Certified bond orders and spin correlations of an open chain of 8 sites in the Hubbard model

The eight sites have one orbital each, and the seven bonds are 1–2–…–8. The Hamiltonian is H = −Σ tᵢⱼhᵢⱼ + U Σ nᵢ↑nᵢ↓, where hᵢⱼ = Σσ (c†ᵢσ cⱼσ + h.c.) hops along a bond. The hopping tᵢⱼ is 0.5 on 4–5, and 1 on the other bonds, with U = 6.

Consider the lowest state of this finite lattice model with eight electrons and total spin S = Sᶻ = 0, or the equal mixture if there are several. We bound its expectation values of 10 local operators X, such as h₁₂, n₁↑n₁↓ and S₁·S₂. A bond's order is ⟨hᵢⱼ⟩/2.

Bounds are rounded outwards (lower ones down, upper ones up). Ratios and percentages come from the printed numbers.

The one-electron levels are ±1.712, ±1.565, ±0.812 and ±0.460, so eight free electrons close a shell below a gap of 0.920. Site by site, the frontier orbitals are (0.45, 0.21, −0.35, −0.37, 0.37, 0.35, −0.21, −0.45) at −0.460 and (0.45, −0.21, −0.35, 0.37, 0.37, −0.35, −0.21, 0.45) at 0.460. A Lanczos vector of spin 0 over 4900 determinants shows that the lowest singlet has ⟨H⟩ ≤ −2.9108, against −2.0409 for the best determinant found, a correlation energy of 0.8699. So that singlet's ⟨X⟩ lies between the least and greatest values over all moments that obey its ceiling on ⟨H⟩, make ⟨A†B⟩ a positive semidefinite matrix, and have ⟨A†Z⟩ = 0 for Z = Σnᵢ − 8 and the total Sᶻ and S⁺. They are also invariant under spin rotations, particle–hole conjugation and the symmetry (1↔8, 2↔7, 3↔6, 4↔5). A and B run over 1, cᵢσ, nᵢ, nᵢ↑nᵢ↓, cᵢ↑cᵢ↓ and the spins Sᵢ and the families below, together with adjoints, spin-rotated images and i ↔ j.

level | added | moments | ⟨H⟩ ≥ | room under the ceiling | room/correlation energy | seconds for all X
1 | nᵢ↓cᵢ↑ on the 8 sites | 100 | −3.4367 | 0.5259 | 60% | 0.5
2 | Sᶻᵢcⱼ↑ + S⁻ᵢcⱼ↓ on the 7 bonds; Sᶻᵢcₖ↑ + S⁻ᵢcₖ↓ on the 6 pairs i, k two bonds apart; nᵢcⱼ↑ on the 7 bonds | 361 | −2.9585 | 0.0477 | 5.5% | 1.8
3 | c†ᵢσ cⱼσ′ and cᵢσ cⱼσ′ on the 7 bonds; three-site density matrices, ρ ⪰ 0 on the 6 connected triples; Sᶻᵢ(nⱼ↓ − ½)cⱼ↑ + S⁻ᵢ(nⱼ↑ − ½)cⱼ↓ on the 7 bonds; the spin-½ parts of c†cc, one factor per site, on the 6 connected triples | 1082 | −2.9162 | 0.0054 | 0.62% | 28
4 | stationarity conditions, ⟨[H, A†B]⟩ = 0, true of any eigenstate, for A and B of the form cᵢ↑ or nᵢ↓cᵢ↑ | 1097 | −2.9158 | 0.0050 | 0.57% | 31

Each end of each interval on ⟨X⟩ has its own verified certificate.

X | free electrons | level 1 | level 2 | level 3 | level 4 | symmetry-averaged trial state
h₁₂ | 1.769 | [0.31, 1.55] | [0.79, 1.21] | [0.959, 1.097] | [0.999, 1.054] | 1.034
h₂₃ | 0.923 | [0.20, 1.41] | [0.38, 0.82] | [0.487, 0.632] | [0.509, 0.607] | 0.550
h₃₄ | 1.707 | [0.28, 1.53] | [0.80, 1.21] | [0.955, 1.093] | [0.994, 1.051] | 1.030
h₄₅ | 0.597 | [−0.53, 1.37] | [0.08, 0.62] | [0.152, 0.318] | [0.181, 0.270] | 0.205
h₁₂ − h₄₅ | 1.172 | [−0.62, 1.69] | [0.29, 1.02] | [0.681, 0.905] | [0.741, 0.859] | 0.829
n₁↑n₁↓ | 0.250 | [0.003, 0.104] | [0.025, 0.059] | [0.0353, 0.0464] | [0.0394, 0.0418] | 0.0408
n₃↑n₃↓ | 0.250 | [0.015, 0.136] | [0.041, 0.078] | [0.0524, 0.0649] | [0.0572, 0.0595] | 0.0583
S₁·S₂ | −0.293 | [−0.74, 0.74] | [−0.654, −0.476] | [−0.627, −0.572] | [−0.623, −0.578] | −0.607
S₁·S₃ | 0.000 | [−0.73, 0.73] | [0.025, 0.193] | [0.120, 0.167] | [0.124, 0.163] | 0.143
S₄·S₅ | −0.033 | [−0.75, 0.75] | [−0.38, 0.11] | [−0.158, −0.017] | [−0.153, −0.020] | −0.054

Level 1 proves that the interaction lowers ⟨n₁↑n₁↓⟩ and that the interaction lowers ⟨n₃↑n₃↓⟩. Level 2 proves that ⟨h₁₂⟩ > ⟨h₄₅⟩, that the interaction lowers ⟨S₁·S₂⟩ and that the spins on sites 1 and 3 are ferromagnetically correlated. Subtracting level 4's intervals of h₁₂ and h₄₅ would give [0.729, 0.873], 1.22 times as wide as bounding the difference itself. Stationarity narrows the intervals by 6% for S₄·S₅ up to 82% for n₃↑n₃↓.

A worse trial state raises the ceiling. At level 3 the interval for h₄₅ then grows like this:

ceiling raised by | room | interval | width/√room
0 | 0.0054 | [0.152, 0.318] | 2.3
0.005 | 0.0104 | [0.122, 0.352] | 2.3
0.02 | 0.0254 | [0.065, 0.424] | 2.3
0.08 | 0.0854 | [−0.058, 0.597] | 2.2

From the first row to the third, the width goes as the room to the power 0.50, near the ½ expected if the least energy at fixed ⟨X⟩ is quadratic in ⟨X⟩.